Ground-state bootstrap of two coupled Kerr oscillators

Bosonic modes a and b have, with no cut-off on the number of quanta,
  H = a†²a² + b†²b² + 0.5(a†b + b†a) + 0.25(a†b†a + a†ab).
Bound its lowest eigenvalue E₀ on both sides.

Bounds, including derived ones, are rounded outwards (lower ones down, upper ones up). Widths, growth factors and percentages come from the printed numbers, and keep two significant digits.

Means are taken in a ground state, averaged over complex conjugation, so they are real. The equations of motion are
  [a, H] = 2a†a² + 0.25b†a + 0.25ab + 0.5b
  [b, H] = 2b†b² + 0.25a†a + 0.5a
Stationarity, ⟨[O, H]⟩ = 0, gives
  O = a: 2⟨a†a²⟩ + 0.25⟨ab⟩ + 0.25⟨b†a⟩ + 0.5⟨b⟩ = 0
  O = b: 2⟨b†b²⟩ + 0.25⟨a†a⟩ + 0.5⟨a⟩ = 0
  O = a²: 4⟨a†a³⟩ + 0.5⟨a²b⟩ + 0.5⟨b†a²⟩ + 2⟨a²⟩ + ⟨ab⟩ = 0
  O = a†b: −2⟨a†b†a²⟩ + 2⟨b†²ab⟩ + 0.25⟨a†a²⟩ − 0.25⟨b†ab⟩ − 0.25⟨b†²a⟩ + 0.5⟨a†a⟩ − 0.5⟨b†b⟩ = 0
  O = ab: 2⟨a†a²b⟩ + 2⟨b†ab²⟩ + 0.25⟨a†a²⟩ + 0.25⟨ab²⟩ + 0.25⟨b†ab⟩ + 0.5⟨a²⟩ + 0.5⟨b²⟩ + 0.25⟨a⟩ = 0
No operator lowers the ground energy, so ⟨O†[H, O]⟩ ≥ 0:
  O = a: −2⟨a†²a²⟩ − 0.5⟨a†ab⟩ − 0.5⟨b†a⟩ ≥ 0
  O = a†: 2⟨a†²a²⟩ + 0.5⟨a†ab⟩ + 4⟨a†a⟩ + 0.5⟨b†a⟩ + 0.5⟨b⟩ ≥ 0
  O = b: −2⟨b†²b²⟩ − 0.25⟨a†ab⟩ − 0.5⟨b†a⟩ ≥ 0
  O = b†: 2⟨b†²b²⟩ + 0.25⟨a†ab⟩ + 0.5⟨b†a⟩ + 4⟨b†b⟩ ≥ 0
  O = a†a: −0.5⟨b†a⟩ ≥ 0
  O = a†b: 2⟨a†²b†a²b⟩ − 2⟨a†b†²ab²⟩ − 0.25⟨a†²a²b⟩ + 0.5⟨a†b†ab²⟩ − 0.5⟨a†b†a²⟩ + 4⟨a†b†ab⟩ + 0.5⟨b†²ab⟩ − 2⟨b†²b²⟩ − 0.5⟨a†ab⟩ + 0.5⟨b†b²⟩ − 0.5⟨b†a⟩ ≥ 0

With squares only, the optimum has ⟨(a†a + b†b − 1)(a†a + b†b − 2)⟩ = −0.055, which no whole number of quanta allows. Imposing the sign of such products, near the mean numbers that diagonalization gives for the Kerr modes and their total, closes 6.6% of its distance from the best upper bound found below.

By themselves, squares O†O with O above degree 2 add nothing, since their leading terms can't cancel. They count in the rows that impose both ⟨O†O⟩ ≥ 0 and ⟨O†[H, O]⟩ ≥ 0, which do not use the products. The table has the least and greatest ⟨H⟩ that the constraints allow, for all O up to a degree, from exactly checked semidefinite duals. The width between them is relative to 0.462, the best upper bound's gain over the best coherent state, whose energy is about −0.210.

constraints | free moments | lower | upper | width | seconds
squares only | 37 | −0.7202 | none | — | 0.05
squares and such products | 37 | −0.7170 | none | — | 0.07
both, degree 2 | 52 | −0.7202 | −0.064 | 1.4 | 0.1
both, degree 3 | 121 | −0.671546945 | −0.67131 | 5.1×10⁻⁴ | 2
both, degree 4 | 229 | −0.671546944 | −0.671546943 | 2.2×10⁻⁹ | 35

A trial state with 30 oscillator states a mode gives E₀ ≤ −0.671546943. With constraints left out at degree 3, and a looser tolerance that alone can cost up to 5×10⁻⁹, each bound's distance from the opposite end of the best interval, [−0.671546944, −0.671546943], grows by the factor in brackets:

restriction | lower | upper
O above degree 2 only annihilates | −0.702 (×1.5×10⁷) | −0.123 (×2300)
O above degree 2 has at most one creation operator | −0.671638 (×46000) | −0.271 (×1700)
no O above degree 2 mixes modes | −0.682 (×5.2×10⁶) | −0.317 (×1500)
⟨O†[H, O]⟩ ≥ 0 only to degree 2, stationarity kept | −0.671546954 (×5.5) | −0.312 (×1500)
⟨O†O⟩ only to degree 2 | −0.704 (×1.6×10⁷) | −0.604 (×290)

With ⟨H⟩ at most the trial state's energy, the constraints bound other means, beside uncertified values.

mean of | certified at degree 3 | an optimum with squares only
a†a | [0.84754, 0.84755] | 0.83
b†b | [0.70818, 0.70820] | 0.77
a†²a² | [0.09320, 0.09321] | 0.068
a† + a | [1.07755, 1.07756] | 0.75
a†² + a² | [0.17069, 0.17070] | 0.11
a†b + b†a | [−1.19715, −1.19714] | −1.27
a†b† + ab | [−0.35969, −0.35967] | −0.24
a†b†ab | [0.48788, 0.48789] | 0.51

The best coherent state, rounded to a = 0.6 and b = −0.6, gives E₀ ≤ −0.208. On the Fock states |0, 1⟩, |0, 2⟩, |1, 0⟩, |1, 1⟩, |2, 0⟩,
  H = [0, 0, 0.5, 0, 0; 0, 2, 0, 0.5√2, 0; 0.5, 0, 0, 0.25, 0; 0, 0.5√2, 0.25, 0, 0.5√2; 0, 0, 0, 0.5√2, 2],
and the vector (−0.79, 0.26, 1, −0.97, 0.26) gives E₀ ≤ −0.636. The ratio ⟨a†²a²⟩/⟨a†a⟩² is in [0.1297, 0.1298], so the number distribution is narrower than Poisson's. The covariance of a†a and b†b is negative, in [−0.11236, −0.11232].